Six-state clock model on the square-octagon lattice, with J₁, J₂, J₃ and J₄

The infinite square-octagon lattice consists of the integer points (x, y) with exactly one coordinate divisible by 3, with metric R² = x² + y². Each site has an angle φ that is a multiple of 60°, and H = Σ 2J cos(φᵢ − φⱼ), counting each pair once, with couplings labelled by symmetry class.

class | R² | example | pairs per site
1 | 1 | (1,0) to (2,0) | 1/2
2 | 2 | (1,0) to (0,1) | 1
3 | 4 | (−1,0) to (1,0) | 1/2
4 | 5 | (2,0) to (0,1) | 2

Bound the ground-state energy per site, E₀, for (J₁, J₂, J₃, J₄) = (3, 1, 1, 1), (3, −1, 1, 1), (3, 1, 1, −1) and (12, 1, 4, 1).

With spatial averages C = ⟨2cos(φᵢ − φⱼ)⟩, the energy per site is E = (1/2)J₁C₁ + J₂C₂ + (1/2)J₃C₃ + 2J₄C₄. An inequality that holds in every state of a small cluster can be averaged over all the cluster's symmetry images. That makes it a linear constraint on these moments in any configuration, periodic or not. Below, a, b, c, … are the values on a cluster's sites, in order, and brackets give the classes of their pairs. Each step adds a constraint that the last optimum violates, and minimizes E again. The steps were picked from a wider search, with the final certificate known.

For (3, 1, 1, 1), E = (3/2)C₁ + C₂ + (1/2)C₃ + 2C₄. Term by term, E ≥ −10 at the moments (C₁, C₂, C₃, C₄) = (−2, −2, −2, −2).
On the 4-site cluster a (0,−1), b (1,0), c (2,0), d (0,1) [bc in class 1; ab, bd in 2; ad in 3; ac, cd in 4], with [ab] for 2cos(a − b), 3[ab] + 4[ac] + 2[ad] + 6[bc] + 3[bd] + 4[cd] ≥ −16 in all 6⁴ states, so L₁ = 8 + 3C₁ + 3C₂ + C₃ + 4C₄ ≥ 0. It was −14 at the last optimum; now linear programming gives E ≥ −5 at (−2, 2, −2, −3/2).
On the sites of L₁, [ab] + 4[ac] + 2[ad] + 2[bc] + [bd] + 4[cd] ≥ −12 in all 6⁴ states, so L₂ = 6 + C₁ + C₂ + C₃ + 4C₄ ≥ 0. It was −2; now E ≥ −9/2 at (−2, 1, −2, −3/4).
On the 6-site cluster a (0,−1), b (−2,0), c (−1,0), d (1,0), e (2,0), f (0,1), add these lines, whose means follow the arrows:
  7([bc] + [de]) → 14C₁
  [ac] + [ad] + [cf] + [df] → 4C₂
  11[af] + 4[cd] → 15C₃
  8([ab] + [ae] + [bf] + [ef]) → 32C₄
Over 6⁶ states the least sum is −59, so L₃ = 59 + 14C₁ + 4C₂ + 15C₃ + 32C₄ ≥ 0. It was −19, but (−2, 1, 5/7, −10/7) still reaches −9/2.
On a cluster of 6 sites, optimized weights (not listed), checked on all 6⁶ states, give L₄ = 130 + 54C₁ + 32C₂ + 11C₃ + 52C₄ ≥ 0. It was −87/7; now E ≥ −17/4 at (−3/2, 1/2, 0, −5/4).
The certificate is E + 17/4 = (49/696)L₁ + (85/696)L₂ + (1/174)L₃ + (7/348)L₄, in which no term is negative. From above, a search of periodic cells suggests φ = 300° at (0,1), (2,3); φ = 240° at (−1,0), (3,2); φ = 120° at (3,1), (1,3); φ = 60° at (4,0), (0,2); φ = 180° at (0,−1), (1,0), (−1,3), (0,4); otherwise φ = 0°, with periods (6,0), (3,6) (16-site cell). Per cell 2cos(φᵢ − φⱼ) sums to −14 over 8, 12 over 16, 0 over 8 and −36 over 32 pairs, and the moments are (−7/4, 3/4, 0, −9/8), so −17/4 ≤ E₀ ≤ −33/8. The gap, (49/696)·(1/2) + (85/696)·(1/2) + (1/174)·(3/2) + (7/348)·1 = 1/8, comes from L₁ = 1/2, L₂ = 1/2, L₃ = 3/2 and L₄ = 1. The search did not close it.
Relative to the ordering energy (a uniformly random configuration’s energy minus this one’s), 33/8, the gap went 142%, 21%, 9.1%, 9.1%, 3.0%, and dropping one constraint widens it to 7.6% (L₁), 6.5% (L₂), 5.2% (L₃) or 9.1% (L₄). The simpler choice of φ = 300° at (1,0); φ = 180° at (0,1); φ = 120° at (2,0); otherwise φ = 0°, with periods (3,0), (0,3) (4-site cell) has moments (−2, 0, −2, 0), so the certificate's nonzero terms are L₂ = 2 and L₃ = 1, and it lies (85/696)·2 + (1/174)·1 = 1/4 above the lower bound.

For (3, −1, 1, 1), E = (3/2)C₁ − C₂ + (1/2)C₃ + 2C₄. With L₁ to L₄, E ≥ −8 at (−2, 2, 9/7, −51/28).
The certificate is E + 8 = (1/2)L₂ + (2 + C₁) + (3/2)(2 − C₂). Take φ = 180° where x + y ≡ 0 mod 2; otherwise φ = 0° (8-site cell). Per cell 2cos(φᵢ − φⱼ) sums to −8 over 4, 16 over 8, 8 over 4 and −32 over 16 pairs, and the moments are (−2, 2, 2, −2), so E₀ = −8.
Relative to the ordering energy, 8, dropping one constraint reopens the gap to 2.1% (L₂). The simpler choice of φ = 300° at (1,0); φ = 180° at (0,1); φ = 120° at (2,0); otherwise φ = 0°, with periods (3,0), (0,3) (4-site cell) has moments (−2, 0, −2, 0), so the certificate's nonzero terms are L₂ = 2 and 2 − C₂ = 2, and it lies (1/2)·2 + (3/2)·2 = 4 above the lower bound.

For (3, 1, 1, −1), E = (3/2)C₁ + C₂ + (1/2)C₃ − 2C₄. With L₁ to L₄, E ≥ −10 at (−2, −2, −2, 2).
On (−1,0), (1,0), (0,1) [ac, bc in 2; ab in 3], 2[ab] + 3[ac] + 3[bc] ≥ −8 in all 6³ states, so L₅ = 4 + 3C₂ + C₃ ≥ 0. It was −4; now E ≥ −26/3 at (−2, −2/3, −2, 2).
On (1,0), (2,0), (0,1) [ab in 1; ac in 2; bc in 4], [ab] − [ac] − 2[bc] ≥ −4 in all 6³ states, so L₆ = 4 + C₁ − C₂ − 2C₄ ≥ 0. It was −4/3; now E ≥ −8 at (−2, −2, 2, 2).
The certificate is E + 8 = (1/2)L₅ + (1/2)L₆ + (2 + C₁) + (2 − C₄). Take φ = 300° where 3x + y ≡ 0, 1, 5 mod 6; otherwise φ = 120° (8-site cell). Per cell 2cos(φᵢ − φⱼ) sums to −8 over 4, −16 over 8, 8 over 4 and 32 over 16 pairs, which matches the optimum, so E₀ = −8.
Relative to the ordering energy, 8, the gap went 25%, 8.3%, 0, and dropping one constraint reopens it to 25% (L₅) or 8.3% (L₆). For general couplings the multipliers are J₃/2 on L₅, (3J₃ − 2J₂)/2 on L₆, (J₁ + 2J₂ − 3J₃)/2 on (2 + C₁) and 2J₂ − 3J₃ − 2J₄ on (2 − C₄). Varying J₃ alone, the proof holds for 2/3 ≤ J₃ ≤ 4/3.

For (12, 1, 4, 1), E = 6C₁ + C₂ + 2C₃ + 2C₄. With L₁ to L₆, E ≥ −1089/68 at (−2, 13/204, −2, −2/51).
On the sites of L₅, 2[ab] − [ac] − [bc] ≥ −4 in all 6³ states, so L₇ = 2 − C₂ + C₃ ≥ 0. It was −13/204; now E ≥ −16 at (−2, 0, −2, 0).
The certificate is E + 16 = (1/2)L₁ + (1/2)L₇ + (9/2)(2 + C₁) + (2 + C₃). Take φ = 300° at (1,0); φ = 180° at (0,1); φ = 120° at (2,0); otherwise φ = 0°, with periods (3,0), (0,3) (4-site cell). Per cell 2cos(φᵢ − φⱼ) sums to −4 over 2, 0 over 4, −4 over 2 and 0 over 8 pairs, which matches the optimum, so E₀ = −16.
Relative to the ordering energy, 16, the gap went 0.092%, 0, and dropping one constraint reopens it to 0.092% (L₇). Dropping just L₁ costs nothing. For general couplings the multipliers are J₄/2 on L₁, (3J₄ − 2J₂)/2 on L₇, (J₁ − 3J₄)/2 on (2 + C₁) and (2J₂ + J₃ − 4J₄)/2 on (2 + C₃). Varying J₂ alone, the proof holds for 0 ≤ J₂ ≤ 3/2.

The searches whose results were kept took 4 s.